Bose–Bose mixture on the diamond lattice at filling 1/2 + 1/4

Each site of the infinite diamond lattice holds any number of bosons a and b, with n = n_a + n_b. A site has 4 neighbours.
H = −Σ_⟨ij⟩ K_ij + Σ u_i, with K_ij = a_i†a_j + ¼b_i†b_j + h.c. and u = 8n_a(n_a − 1) + 8n_b(n_b − 1) − 8n_a n_b.
Bound e, the lowest energy per site at mean density ⟨n_a⟩ = 1/2 and ⟨n_b⟩ = 1/4.

Bounds and percentage ranges are rounded outwards (lower ends down, upper ends up). Gaps and other percentages come from the printed numbers.

Anderson's bound writes H as a sum of overlapping cluster Hamiltonians h, each at least its lowest level. A chemical potential handles the density: replacing u by v = u + 2.77n_a + 6.4n_b shifts e by 2.985. Each h conserves N = Σ n, so small N can be diagonalized (levels at or near the minimum are rounded down, to certified floors). For the tail of large N, h is bounded by a sum of one-site floors, since K_ij ≤ κ_i + κ_j with κ = n_a + ¼n_b, and minimizing over the composition gives u ≥ 2n² − 8n. Of the coefficients of n_a and n_b, the lower is used for n.
A bond has h = −K₁₂ + ¼(v₁ + v₂). On |a, b⟩, |ab, 0⟩ (symmetrized) it is [2.2925, −5/4; −5/4, 0.2925]. For N = 0…8 the lowest levels, with their (N_a, N_b), are 0, −0.308 (1, 0), −0.308 (1, 1), −0.214 (2, 1), −0.3101 (2, 2), 0.913 (3, 2), 2.821 (3, 3), 4.82 (4, 3), 6.91 (4, 4). For whole n the floor is 0.5n² − 2.3075n ≥ 2.2n − 10.0375 on each end, so h ≥ 2.2N − 20.075, which is at least −0.275 from N = 9 on. So e ≥ −2.985 + 2 × (−0.3101) ≥ −3.606.

Trial states bound e from above. The best Gutzwiller product of one-site states that was found has probabilities P(0), P(1), … ≈ 0.494, 0.277, 0.213, 0.016, <0.001, … with |⟨a⟩| = 0.56 and |⟨b⟩| = 0.36. From its unrounded amplitudes, on-site energy −1.5622 and hopping −1.3977 give e ≤ −2.959. Products of clusters of 2 sites, holding 1/4 of the bonds, give −2.980. Those of 3 sites, holding 1/3 of the bonds, give −2.988.

In the table, a cluster's bonds first have equal weights within a class, each with its share of its ends. Then each u, n_a, n_b and bond gets its own weight. The chemical potential is optimized for every entry. Sectors up to the listed N are certified one by one, on symmetric states, which hold the lowest level by Perron–Frobenius. Gaps from the reweighted bounds to −2.988 are relative to T = 1.42, the size of the hopping energy in the cluster product.
clusters | sites | N ≤ | states in the largest sector | e ≥ (equal) | e ≥ (reweighted) | gap | seconds
bonds | 2 | 18 | 50 | −3.601 | −3.601 | 43% | 0.6
pairs of adjacent bonds | 3 | 14 | 656 | −3.398 | −3.391 | 28% | 3

Once averaged over the lattice's symmetries, a state has the same ⟨n⟩, ⟨u⟩ and ⟨K⟩ throughout each class, and reweighting exploits that. The optimum of the equally weighted pairs of adjacent bonds has these uncertified averages:
part | averages | its best share of the class's u or K
α: 1 site of degree 2 | ⟨n⟩ = 0.68, ⟨u⟩ = −1.27 | 0.58
β: 2 sites of degree 1 | ⟨n⟩ = 0.82, ⟨u⟩ = −1.98 | 0.42
2 bonds α–β | ⟨K⟩ = 0.89 | 1.00
After reweighting, ⟨u⟩ = −1.62 on sites and ⟨K⟩ = 0.88 on bonds. Leaving the weights of n or of u unoptimized gives −3.394 or −3.395. With all weights free, also making equivalent sites agree on every P(n) up to n = 4 gives −3.390. At the reweighted optimum (−3.391) the 3-site cluster has N = 1, 3 and 4 with weights 0.50, 0.25 and 0.25, and P(n) ≈ 0.485, 0.294, 0.208, 0.013, <0.001, … on a site of degree 2, against 0.494, 0.278, 0.213, 0.015, <0.001, … in the cluster product. Thus −3.390 ≤ e ≤ −2.988, and the Gutzwiller bound is too high by 2.0% to 31% of T.

With the hopping scaled by s, using reweighted pairs of adjacent bonds:
s | e ≥ | Gutzwiller e ≤
1/4 | −2.271 | −2.160
1/2 | −2.586 | −2.369
3/4 | −2.966 | −2.636
5/4 | −3.846 | −3.331
3/2 | −4.324 | −3.738
2 | −5.321 | −4.627
As e is concave in s, the true hopping energy at s = 1 is at least (−5.321 + 2.988)/1 = −2.333 and at most (−2.988 + 2.271)/0.75 = −0.956.